A Landau-level droplet of six bosons at L = 37 with V₀ and V₂ repulsion: bounds from smaller clusters

Six bosons in the plane are restricted to one Landau level, with orbitals of angular momentum 0, 1, 2, … and total angular momentum L = 37, which leaves 2,702 states. A pair of relative angular momentum m (even) has the energy V_m = 1 at m = 0, 0.5 at m = 2 and 0 beyond. Bound the least interaction energy E.

Bounds are rounded outwards (lower ones down, upper ones up). Gaps come from the printed numbers.

The energy is Σ V_m n_m, where n_m ≥ 0 is the mean number of pairs with that m, so conditions on the n_m bound it from below. The m of the 15 pairs sum to 6/2 times the part of L that isn't in the centre of mass, so Σ m n_m ≤ 6·37/2 = 111, a mean m ≤ 37/5. That allows n₄ = 15, so it gives only E ≥ 0.

The guiding-centre structure factor at wave number √x is a mean square. Averaged over directions, that says S(x) = 3 exp(x/2) + Σ n_m L_m(x) ≥ 0, with Laguerre's L_m. With the first term rounded up, that optimum has S(0.8) ≈ 4.48 + 15·(−0.604) ≈ −4.6. Imposing it at 19 points up to x = 5 moves the optimum to n₄ ≈ 9.17, n₆ ≈ 1.65, n₁₄ ≈ 1.26 and n₁₆ ≈ 2.92, and gains nothing.

Clusters give another bound. Let e_k(M) be the least energy of k particles with angular momentum M. Any k of the six have the same energy per pair as the whole, and a mean internal M ≤ 37(k − 1)/5, so the lower convex hull of e_k over all M ≤ 37 bounds that energy. Only M near the mean are listed, but the hull also takes in the others, bounded by diagonalization or by the hull for k − 1.
k = 3, mean M ≤ 74/5: the bound on e₃(12) is already 0, so there is no gain.
k = 4, mean M ≤ 111/5: for M = 18 to 27, e₄ ≥ 0.5354, 0.5354, 0.1596, 0.1596, 0.1596, 0.1596, 0, 0, 0, 0. The hull rests on M = 20 and 24, so E ≥ (15/6)·[(9/20)·0.1596 + (11/20)·0] ≥ 0.17.
k = 5, mean M ≤ 148/5: for M = 25 to 34, e₅ ≥ 0.9999, 0.9999, 0.8189, 0.7822, 0.7822, 0.4755, 0.4755, 0.3893, 0.3893, 0.3852. The hull rests on M = 25 and 30, so E ≥ (15/10)·[(2/25)·0.9999 + (23/25)·0.4755] ≥ 0.77.

From above, the best single configuration, in the orbitals 0² 8³ 13¹ (exponents are occupations), has n₀, n₂, …, n₁₄ ≈ 2.22, 1.68, 4.10, 2.74, 1.25, 0.59, 0.33, 0.31 and, from all its unrounded n_m, E ≤ 3.06. Diagonalization gives 0.60, 1.53, 5.34, 2.02, 1.19, 0.93, 1.10, 1.00 and E ≤ 1.36, with two units of L in the centre of mass.
bound | largest matrix | E ≥ | gap/1.36 | time
pairs | 1 | 0.00 | 100% | –
pairs and S(x) | 1 | 0.00 | 100% | 30 ms
k = 3 | 40 | 0.00 | 100% | 20 ms
k = 4 | 225 | 0.17 | 88% | 50 ms
k = 5 | 1342 | 0.77 | 43% | 2 s

For L = 34 to 39, the best of these methods, rerun at each L (reaching k = 5, 5, 5, 5, 5 and 4, with clusters capped at 1,600 states), put E in [1.15, 1.70], [1.02, 1.36], [0.90, 1.36], [0.77, 1.36], [0.67, 1.29], [0.05, 1.11].